The cost of spin 21 in Ho²¹⁺

In atomic units and in the continuum, 46 electrons around a fixed charge 67 have H = Σ (pᵢ²/2 − 67/rᵢ) + Σ 1/rᵢⱼ, with 1035 pairs. E is the lowest energy, and E′ the lowest with 44 spins up and 2 down (total spin at least 21). Bound Δ = E′ − E.

Final and intermediate bounds are rounded outwards (lower ones down, upper ones up), with their coefficients rounded in the safe direction. Percentages come from the printed numbers.

1. Bare shells. Each spin has n² places at −4489/(2n²). Freely filled, the shells hold 2, 8, 18, 18. At spin 21 they hold 1, 4, 9, 16, 14 up and 1, 1 down. Without repulsion,
E ≥ −(4489/2)·(2 + 8/4 + 18/9 + 18/16) = −255873/16 ≥ −15993,
E′ ≥ −(4489/2)·(2 + 5/4 + 9/9 + 16/16 + 14/25) ≥ −13041.

2. Screened shells. Let v = δ/(e^(δr) − 1). Lowering the centrifugal 1/r² to v² + δv makes −67v solvable (Eckart), with levels −(67/n − nδ/2)²/2 for all ℓ < n. Once n²δ ≥ 134 a level counts as 0, which is higher. The two fillings give at least
S = −(67 − δ/2)² − 4(67/2 − δ)² − 9(67/3 − 3δ/2)² − 9(67/4 − 2δ)² = −255873/16 + 1541δ − 121δ²/2;
S′ = −(67 − δ/2)² − (5/2)(67/2 − δ)² − (9/2)(67/3 − 3δ/2)² − 8(67/4 − 2δ)² = −94269/8 + 1072δ − 359δ²/8, if δ ≥ 5.36, which unbinds n = 5 and leaves 14 of the 46 at zero energy.
A cloud with potential Q(1/r − v) turns p²/2 − 67/r into Q/67 of the screened operator plus 1 − Q/67 of the bare one, and each is filled separately.

3. Onsager's inequality. The kernel (1 − e^(−μr))/r < 1/r is positive definite, and completing its square about a potential u(r)/r with u(0) = 0 gives Σ 1/rᵢⱼ ≥ Σ u(rᵢ)/rᵢ − ½∫(u′² + u″²/μ²)dr − 23μ. For u = Q(1 − rv) the integral term is Q²(δ + δ³/(5μ²))(15 − π²)/36, and (15 − π²)/36 < 1/7. Here and below, the rows show each energy's best Q from a scan of integers, and one other.
Q = 46, μ = 1.7δ: E ≥ (46/67)S − (21/67)·15993 − (2116/7 + 2116/(35·1.7²) + 46·1.7/2)δ ≥ −15993 + 695.6δ − 41.54δ², at least −13082 for δ = 8.4.
Q = 52, μ = 1.9δ: E ≥ (52/67)S − (15/67)·15993 − (2704/7 + 2704/(35·1.9²) + 46·1.9/2)δ ≥ −15993 + 744.6δ − 46.96δ², at least −13042 for δ = 7.9.
Q = 46, μ = 1.7δ: E′ ≥ (46/67)S′ − (21/67)·13041 − (2116/7 + 2116/(35·1.7²) + 46·1.7/2)δ ≥ −12178 + 373.6δ − 30.81δ², at least −11046 for δ = 6.1.
Q = 52, μ = 1.9δ: E′ ≥ (52/67)S′ − (15/67)·13041 − (2704/7 + 2704/(35·1.9²) + 46·1.9/2)δ ≥ −12066 + 380.6δ − 34.83δ², at least −11027 for δ = 5.5.

4. Trial states. For this bound, take the fillings 1s² 2p⁶ 2s² 3d¹⁰ 3s² 3p⁶ 4f¹⁴ 4s² 4p² and 1s² 2p⁴ 2s¹ 3d⁵ 3s¹ 3p³ 4f⁷ 4s¹ 4p³ 4d⁵ 5g⁹ 5s¹ 5p³ 5d¹, which needn't be the atom's own. Average over determinants and drop exchange. By Newton's theorem each pair repels by at most ⟨1/r⟩ of its later member, so each subshell sees a point charge Z* and can be hydrogenic. Within a nodeless one there is a further factor 1 − C(4n, 2n)/16ⁿ, at most 5/8 for 1s, 0.73 for 2p, 0.78 for 3d, 0.81 for 4f and 0.83 for 5g. Some combination of hydrogenic 3d, 4d and 5d is orthogonal to the 3d and 4d already chosen, and serves as 5d with energy at most −Z*²/50; likewise for 2s, 3s, 3p, 4s, 4p, 4d, 5s and 5p.
1s²: Z* = 67 − 5/16 = 66.6875, energy −2·66.6875²/2 ≤ −4447
2p⁶: Z* = 67 − 2 − 2.5·0.73 = 63.175, energy −6·63.175²/8 ≤ −2993
2s²: Z* = 67 − 8 − 0.5 = 58.5, energy −2·58.5²/8 ≤ −855
3d¹⁰: Z* = 67 − 10 − 4.5·0.78 = 53.49, energy −10·53.49²/18 ≤ −1589
3s²: Z* = 67 − 20 − 0.5 = 46.5, energy −2·46.5²/18 ≤ −240
3p⁶: Z* = 67 − 22 − 2.5 = 42.5, energy −6·42.5²/18 ≤ −602
4f¹⁴: Z* = 67 − 28 − 6.5·0.81 = 33.735, energy −14·33.735²/32 ≤ −497
4s²: Z* = 67 − 42 − 0.5 = 24.5, energy −2·24.5²/32 ≤ −37
4p²: Z* = 67 − 44 − 0.5 = 22.5, energy −2·22.5²/32 ≤ −31
The sum gives E ≤ −11291.
1s²: Z* = 67 − 5/16 = 66.6875, energy −2·66.6875²/2 ≤ −4447
2p⁴ (3↑, 1↓): Z* = 67 − 2 − 1.5·0.73 = 63.905, energy −4·63.905²/8 ≤ −2041
2s¹ (1↑, 0↓): Z* = 67 − 6 = 61, energy −61²/8 ≤ −465
3d⁵ (5↑, 0↓): Z* = 67 − 7 − 2·0.78 = 58.44, energy −5·58.44²/18 ≤ −948
3s¹ (1↑, 0↓): Z* = 67 − 12 = 55, energy −55²/18 ≤ −168
3p³ (3↑, 0↓): Z* = 67 − 13 − 1 = 53, energy −3·53²/18 ≤ −468
4f⁷ (7↑, 0↓): Z* = 67 − 16 − 3·0.81 = 48.57, energy −7·48.57²/32 ≤ −516
4s¹ (1↑, 0↓): Z* = 67 − 23 = 44, energy −44²/32 ≤ −60
4p³ (3↑, 0↓): Z* = 67 − 24 − 1 = 42, energy −3·42²/32 ≤ −165
4d⁵ (5↑, 0↓): Z* = 67 − 27 − 2 = 38, energy −5·38²/32 ≤ −225
5g⁹ (9↑, 0↓): Z* = 67 − 32 − 4·0.83 = 31.68, energy −9·31.68²/50 ≤ −180
5s¹ (1↑, 0↓): Z* = 67 − 41 = 26, energy −26²/50 ≤ −13
5p³ (3↑, 0↓): Z* = 67 − 42 − 1 = 24, energy −3·24²/50 ≤ −34
5d¹ (1↑, 0↓): Z* = 67 − 45 = 22, energy −22²/50 ≤ −9.6
The sum is −9739.6, and rounding up, E′ ≤ −9739.

Result: Δ ≥ 11291 − 11027 = 264 and Δ ≤ 13042 − 9739 = 3303. So the ground state of Ho²¹⁺ has spin at most 20. The bare shells alone give Δ ≥ −1750, so the proof needs the screening. The interval from 264 to 3303 is 103% as wide as the bare value of Δ, which step 1 puts at 15993 − 13041 = 2952. A numerical mean field gives −11901 and −10173, so Δ ≈ 1728 (uncertified).

Second case. The cost of spin 21 in Rn⁴⁰⁺. 46 electrons around a fixed charge 86 have H = Σ (pᵢ²/2 − 86/rᵢ) + Σ 1/rᵢⱼ, with 1035 pairs.

1. Bare shells. Each spin has n² places at −3698/n². Freely filled, the shells hold 2, 8, 18, 18. At spin 21 they hold 1, 4, 9, 16, 14 up and 1, 1 down. Without repulsion,
E ≥ −3698·(2 + 8/4 + 18/9 + 18/16) = −105393/4 ≥ −26350,
E′ ≥ −3698·(2 + 5/4 + 9/9 + 16/16 + 14/25) ≥ −21490.

2. Screened shells. The two fillings give at least
S = −(86 − δ/2)² − 4(43 − δ)² − 9(86/3 − 3δ/2)² − 9(43/2 − 2δ)² = −105393/4 + 1978δ − 121δ²/2;
S′ = −(86 − δ/2)² − (5/2)(43 − δ)² − (9/2)(86/3 − 3δ/2)² − 8(43/2 − 2δ)² = −38829/2 + 1376δ − 359δ²/8, if δ ≥ 6.88, which unbinds n = 5 and leaves 14 of the 46 at zero energy.

3. Onsager's inequality. The kernel (1 − e^(−μr))/r < 1/r is positive definite, and completing its square about a potential u(r)/r with u(0) = 0 gives Σ 1/rᵢⱼ ≥ Σ u(rᵢ)/rᵢ − ½∫(u′² + u″²/μ²)dr − 23μ.
Q = 46, μ = 1.7δ: E ≥ (23/43)S − (20/43)·26350 − (2116/7 + 2116/(35·1.7²) + 46·1.7/2)δ ≥ −26350 + 695.6δ − 32.37δ², at least −22620 for δ = 11.
Q = 53, μ = 1.9δ: E ≥ (53/86)S − (33/86)·26350 − (2809/7 + 2809/(35·1.9²) + 46·1.9/2)δ ≥ −26350 + 751.7δ − 37.29δ², at least −22570 for δ = 10.
Q = 46, μ = 1.7δ: E′ ≥ (23/43)S′ − (20/43)·21490 − (2116/7 + 2116/(35·1.7²) + 46·1.7/2)δ ≥ −20380 + 373.6δ − 24.01δ², at least −18930 for δ = 7.8.
Q = 51, μ = 1.9δ: E′ ≥ (51/86)S′ − (35/86)·21490 − (2601/7 + 2601/(35·1.9²) + 46·1.9/2)δ ≥ −20260 + 380.1δ − 26.62δ², at least −18910 for δ = 7.1.

4. Trial states.
1s²: Z* = 86 − 5/16 = 85.6875, energy −2·85.6875²/2 ≤ −7342
2p⁶: Z* = 86 − 2 − 2.5·0.73 = 82.175, energy −6·82.175²/8 ≤ −5064
2s²: Z* = 86 − 8 − 0.5 = 77.5, energy −2·77.5²/8 ≤ −1501
3d¹⁰: Z* = 86 − 10 − 4.5·0.78 = 72.49, energy −10·72.49²/18 ≤ −2919
3s²: Z* = 86 − 20 − 0.5 = 65.5, energy −2·65.5²/18 ≤ −476
3p⁶: Z* = 86 − 22 − 2.5 = 61.5, energy −6·61.5²/18 ≤ −1260
4f¹⁴: Z* = 86 − 28 − 6.5·0.81 = 52.735, energy −14·52.735²/32 ≤ −1216
4s²: Z* = 86 − 42 − 0.5 = 43.5, energy −2·43.5²/32 ≤ −118
4p²: Z* = 86 − 44 − 0.5 = 41.5, energy −2·41.5²/32 ≤ −107
The sum is −20003, and rounding up, E ≤ −20000.
1s²: Z* = 86 − 5/16 = 85.6875, energy −2·85.6875²/2 ≤ −7342
2p⁴ (3↑, 1↓): Z* = 86 − 2 − 1.5·0.73 = 82.905, energy −4·82.905²/8 ≤ −3436
2s¹ (1↑, 0↓): Z* = 86 − 6 = 80, energy −80²/8 = −800
3d⁵ (5↑, 0↓): Z* = 86 − 7 − 2·0.78 = 77.44, energy −5·77.44²/18 ≤ −1665
3s¹ (1↑, 0↓): Z* = 86 − 12 = 74, energy −74²/18 ≤ −304
3p³ (3↑, 0↓): Z* = 86 − 13 − 1 = 72, energy −3·72²/18 = −864
4f⁷ (7↑, 0↓): Z* = 86 − 16 − 3·0.81 = 67.57, energy −7·67.57²/32 ≤ −998
4s¹ (1↑, 0↓): Z* = 86 − 23 = 63, energy −63²/32 ≤ −124
4p³ (3↑, 0↓): Z* = 86 − 24 − 1 = 61, energy −3·61²/32 ≤ −348
4d⁵ (5↑, 0↓): Z* = 86 − 27 − 2 = 57, energy −5·57²/32 ≤ −507
5g⁹ (9↑, 0↓): Z* = 86 − 32 − 4·0.83 = 50.68, energy −9·50.68²/50 ≤ −462
5s¹ (1↑, 0↓): Z* = 86 − 41 = 45, energy −45²/50 ≤ −40
5p³ (3↑, 0↓): Z* = 86 − 42 − 1 = 43, energy −3·43²/50 ≤ −110
5d¹ (1↑, 0↓): Z* = 86 − 45 = 41, energy −41²/50 ≤ −33
The sum is −17033, and rounding up, E′ ≤ −17030.

Result: Δ ≥ 20000 − 18910 = 1090 and Δ ≤ 22570 − 17030 = 5540. So the ground state of Rn⁴⁰⁺ has spin at most 20. The bare shells alone give Δ ≥ −1490, so the proof needs the screening. The interval from 1090 to 5540 is 91.6% as wide as the bare value of Δ, which step 1 puts at 26350 − 21490 = 4860. A numerical mean field gives −20917 and −17677, so Δ ≈ 3240 (uncertified).